Bounds on the magnetization curve of the spin-1/2 Heisenberg antiferromagnet on the columnar dimer square lattice, J = (1, 2/3, 1/2)

Spins 1/2 sit on the infinite columnar dimer square lattice. Its 2D cell has two sites (A1, A2), and A2(−1,0) is A2 shifted by (−1,0) cells. Each cell's four bonds form three symmetry classes:
class 1, J₁ = 1: A1–A2 (making dimers)
class 2, J₂ = 2/3: A1–A2(−1,0) (making dimers)
class 3, J₃ = 1/2: A1–A1(0,1), A2–A2(0,1) (making chains)
H = Σ J Sᵢ·Sⱼ − h Σ Sᶻᵢ counts each bond once, with ħ = 1. Bound the ground-state energy per site e at every h ≥ 0, and the field h* at which all spins become polarized.

Decimal bounds and ranges are rounded outwards (lower ends down, upper ends up). Gaps come from the rounded bounds.

Let c₁, c₂, c₃ be the mean of ⟨S·S⟩ over each class, and m that of ⟨Sᶻ⟩. Then e = (1/2)c₁ + (1/3)c₂ + (1/2)c₃ − hm. A piece with total spin T has Tᶻ ≤ T, so any rising line under its levels, plotted against T, is an operator inequality in Tᶻ. Averaged over the piece's symmetry copies, it holds for these means in any state. S₁, S₂, … are a piece's spins as listed, and a sum of spins shares its letter with its quantum number.

The bond A1–A2 has levels −3/4, 1/4 at T = 0, 1, so c₁ ≥ max[−3/4, 2m − 3/4].
The bond A1–A2(−1,0) likewise gives c₂ ≥ max[−3/4, 2m − 3/4].
The bond A1–A1(0,1) likewise gives c₃ ≥ max[−3/4, 2m − 3/4].
(a) On the four-arm star {A1, A2, A1(0,1), A1(0,−1), A2(−1,0)}, K = S₂+S₃+S₄+S₅ and T = S₁+K give S₁·K = (1/2)T(T+1) − (1/2)K(K+1) − 3/8. Its lowest level for each T is −1, −3/2, 1 at T = 1/2, 3/2, 5/2, and Tᶻ averages to 5m. So
  c₁ + c₂ + 2c₃ ≥ max[−3/2, (25/2)m − 21/4].
(b) On the square {A1, A2(0,1), A2, A1(0,1)} (opposite corners first), K = S₁+S₂, L = S₃+S₄ and T = K+L give K·L = (1/2)T(T+1) − (1/2)L(L+1) − (1/2)K(K+1). Its lowest level for each T is −2, −1, 1 at T = 0, 1, 2, and Tᶻ averages to 4m. So
  2c₁ + 2c₃ ≥ max[−2, 4m − 2, 8m − 3].

Minimizing e under these, with c₁ ≤ 1/4, c₂ ≤ 1/4, c₃ ≤ 1/4 and |m| ≤ 1/2, gives a broken line:
h | optimal c₁, c₂, c₃ | optimal m | e ≥
0 to 2/3 | −3/4, −3/4, 0 | 0 | −5/8
2/3 to 5/3 | −1/2, −1/2, −1/4 | 1/8 | −13/24 − (1/8)h
5/3 to 8/3 | −1/4, −1/4, −1/4 | 1/4 | −1/3 − (1/4)h
above 8/3 | 1/4, 1/4, 1/4 | 1/2 | 1/3 − (1/2)h
As e is concave in h, and its slope is at least −1/2, only the corners need proof, each by a positive combination of the inequalities:
  h = 0: e = (1/4)c₁ + (1/12)c₂ + (1/4)(c₁ + c₂ + 2c₃) ≥ −3/16 − 1/16 − 3/8 = −5/8
  h = 2/3: e = (1/4)(c₁ − 2m) + (1/12)(c₂ − 2m) + (1/4)(c₁ + c₂ + 2c₃) ≥ −3/16 − 1/16 − 3/8 = −5/8
  h = 5/3: e = (1/3)(c₂ − 2m) + (1/2)(c₁ + c₃ − 2m) ≥ −1/4 − 1/2 = −3/4
  h = 8/3: e = (1/2)(c₁ − 2m) + (1/3)(c₂ − 2m) + (1/2)(c₃ − 2m) ≥ −3/8 − 1/4 − 3/8 = −1

Trial states give upper bounds. In the cone state the spins have azimuth 0° at A1, 180° at A2, advancing by 0° and 180° per cell along the axes, and one polar angle θ. So e ≤ −(1/3) sin²θ + (1/3) cos²θ − (1/2)h cos θ, which is least at cos θ = (3/8)h, up to 1.
State 1 has each class-1 bond at its lowest level with T = Tᶻ = 0: c₁ = −3/4, c₂ = 0, c₃ = 0 and m = 0, so e ≤ −3/8.
State 2 has all spins up: c₁ = 1/4, c₂ = 1/4, c₃ = 1/4 and m = 1/2, so e ≤ 1/3 − (1/2)h.

The pieces are added one at a time below. Gaps are relative to 0.375, the size of the trial energy at h = 0. The last column is what the inequalities allow once e is at most the trial energy, before that is rounded.
h | e ≥ from bonds | with (a) | with (b) | e ≤ | gap | m over its saturated value
0 | −1.000 | −0.625 | −0.625 | −0.375 (state 1) | 67% | ≤ 0.45
0.5 | −1.000 | −0.625 | −0.625 | −0.375 (state 1) | 67% | ≤ 0.58
1 | −1.000 | −0.688 | −0.667 | −0.427 (cone) | 64% | ≤ 0.69
1.5 | −1.000 | −0.782 | −0.730 | −0.544 (cone) | 50% | ≤ 0.79
2 | −1.000 | −0.875 | −0.834 | −0.708 (cone) | 34% | 0.12 to 0.88
2.5 | −1.000 | −0.969 | −0.959 | −0.919 (cone) | 11% | 0.40 to 0.97

Above h = 8/3 the lower bound equals the polarized state's energy, so h* ≤ 8/3 < 2.667. The cone is lower than that state up to h = 8/3. So h* = 8/3 exactly.